Uncertainty principles compared for a Coulomb-plus-quadratic potential in three dimensions

(a) A particle in three dimensions has H = −∇² + V with V = r²/2 − 16/r (ħ²/2m = 1). E₀ is its lowest energy with angular momentum ℓ = 2. Find which inequalities for the kinetic energy T bound E₀, and how well.
(b) As in (a), with ℓ = 3.

Bounds are rounded outwards (lower ones down, upper ones up). Gaps and percentages come from the rounded numbers as printed.

(a) Writing ψ = r²Yf(r), with Y a spherical harmonic, makes f a radial function in 7 dimensions, with ∇²f = f″ + 6f′/r and weight r⁶.

The radial field r^q has divergence (q + 6)r^(q − 1), so Cauchy–Schwarz gives 4T⟨r^(2q)⟩ ≥ (q + 6)²⟨r^(q − 1)⟩². The power means ⟨r^k⟩^(1/k) grow with k.

Hardy, q = −1. T ≥ (25/4)⟨1/r²⟩, so H ≥ U = r²/2 − 16/r + 25/(4r²), and
  r²(U + 199/20) = r⁴/2 + 199r²/20 − 16r + 25/4 = (1/2)(r² − 1/2)² + (512/49)(r − 49/64)² + r²/980 ≥ 0
gives E₀ ≥ −199/20 = −9.95.

Coulomb, q = 0. With s = 1/⟨1/r⟩, T ≥ 9/s², while ⟨r²⟩ ≥ s² and ⟨1/r⟩ = 1/s. So ⟨H⟩ ≥ F = s²/2 − 16/s + 9/s², and
  s²(F + 33/5) = s⁴/2 + 33s²/5 − 16s + 9 = (s − 1)²(s²/2 + s + 13/2) + (8/5)(s − 5/4)² ≥ 0
gives E₀ ≥ −33/5 = −6.6.

Heisenberg, q = 1. With s = √⟨r²⟩, T ≥ 49/(4s²). But ⟨1/r⟩ ≥ 1/s points the wrong way for −16/r, so the minimum of s²/2 − 16/s + 49/(4s²), about −4.220, is not shown to be a bound. Numerically it lies above E₀.

Sharing T. A share α holds off the attraction, as αT − 16⟨1/r⟩ ≥ −64/(9α) by q = 0, and the rest uses q = 1, with s = √⟨r²⟩ and T ≥ 49/(4s²). The best share is near 0.92. For α = 9/10 the rest is at least F = s²/2 + 49/(40s²), and
  s²(F − 25/16) = s⁴/2 − 25s²/16 + 49/40 = (1/2)(s² − 25/16)² + 11/2560 ≥ 0
gives E₀ ≥ −640/81 + 25/16 = −8215/1296 > −6.3388.

Upper bound. The mean energy of any trial state is at least E₀. The state f = e^(−ar) has ⟨rⁿ⁺¹⟩/⟨rⁿ⟩ = (n + 7)/(2a), and kinetic energy a². So ⟨H⟩ = a² + 7/a² − 16a/3, which has a minimum near a = 2.94, and a = 3 gives E₀ ≤ 9 + 7/9 − 16 = −56/9 < −6.2222.

A more flexible state does better. Take f = (1 + 7r/5)φ with φ = e^(−7r/2), so that f′/φ = −49r/10 − 21/10. Averaging over the normalized φ², ⟨rⁿ⁺¹⟩/⟨rⁿ⟩ = (n + 7)/7, so ⟨1/r⟩ = 7/6, ⟨r⟩ = 1, ⟨r²⟩ = 8/7, ⟨r³⟩ = 72/49 and ⟨r⁴⟩ = 720/343. Then
  norm = ⟨49r²/25 + 14r/5 + 1⟩ = 56/25 + 14/5 + 1 = 151/25
  kinetic = ⟨2401r²/100 + 1029r/50 + 441/100⟩ = 686/25 + 1029/50 + 441/100 = 5243/100
  potential = ⟨49r⁴/50 + 7r³/5 + r²/2 − 784r/25 − 224/5 − 16/r⟩ = 72/35 + 72/35 + 4/7 − 784/25 − 224/5 − 56/3 = −47324/525
and E₀ ≤ (5243/100 − 47324/525)/(151/25) < −6.2435.

So −6.3388 ≤ E₀ ≤ −6.2435, a gap of 1.1% of the kinetic energy (8.59). Numerically (uncertified) E₀ ≈ −6.24654. On the same scale the lower bounds −9.9500, −6.6000 and −6.3388 miss it by 43%, 4.1% and 1.1%, and the upper bounds −6.2222 and −6.2435 by 0.28% and 0.035%.

(b) Writing ψ = r³Yf(r), with Y a spherical harmonic, makes f a radial function in 9 dimensions, with ∇²f = f″ + 8f′/r and weight r⁸.

The radial field r^q has divergence (q + 8)r^(q − 1), so Cauchy–Schwarz gives 4T⟨r^(2q)⟩ ≥ (q + 8)²⟨r^(q − 1)⟩².

Hardy, q = −1. T ≥ (49/4)⟨1/r²⟩, so H ≥ U = r²/2 − 16/r + 49/(4r²), and
  r²(U + 38/9) = r⁴/2 + 38r²/9 − 16r + 49/4 = (r − 4/3)²(r²/2 + 4r/3 + 62/9) + 1/324 ≥ 0
gives E₀ ≥ −38/9 > −4.223.

Coulomb, q = 0. With s = 1/⟨1/r⟩, T ≥ 16/s², while ⟨r²⟩ ≥ s² and ⟨1/r⟩ = 1/s. So ⟨H⟩ ≥ F = s²/2 − 16/s + 16/s², and
  s²(F + 5/2) = s⁴/2 + 5s²/2 − 16s + 16 = (s − 8/5)²(s²/2 + 8s/5 + 311/50) + (3/25)(s − 4/5)² ≥ 0
gives E₀ ≥ −5/2 = −2.5.

Heisenberg, q = 1. With s = √⟨r²⟩, T ≥ 81/(4s²). But ⟨1/r⟩ ≥ 1/s points the wrong way for −16/r, so the minimum of s²/2 − 16/s + 81/(4s²), about −1.022, is not shown to be a bound. Numerically it lies above E₀.

Sharing T. A share α holds off the attraction, as αT − 16⟨1/r⟩ ≥ −4/α by q = 0, and the rest uses q = 1, with s = √⟨r²⟩ and T ≥ 81/(4s²). The best share is near 0.77. For α = 3/4 the rest is at least F = s²/2 + 81/(16s²), and
  s²(F − 19/6) = s⁴/2 − 19s²/6 + 81/16 = (1/2)(s² − 19/6)² + 7/144 ≥ 0
gives E₀ ≥ −16/3 + 19/6 = −13/6 > −2.167.

Upper bound. Take f = φ = r e^(−13r/4), so that f′/φ = 1/r − 13/4. Averaging over the normalized φ², ⟨rⁿ⁺¹⟩/⟨rⁿ⟩ = 2(n + 11)/13, so ⟨1/r²⟩ = 169/360, ⟨1/r⟩ = 13/20 and ⟨r²⟩ = 528/169. Then
  kinetic = ⟨169/16 − 13/(2r) + 1/r²⟩ = 169/16 − 169/40 + 169/360 = 4901/720
  potential = ⟨r²/2 − 16/r⟩ = 264/169 − 52/5 = −7468/845
and E₀ ≤ 4901/720 − 7468/845 < −2.030.

So −2.167 ≤ E₀ ≤ −2.030, a gap of 2.0% of the kinetic energy (6.74). Numerically (uncertified) E₀ ≈ −2.0436. On the same scale the lower bounds −4.223, −2.500 and −2.167 miss it by 32%, 6.8% and 1.8%, and the upper by 0.20%.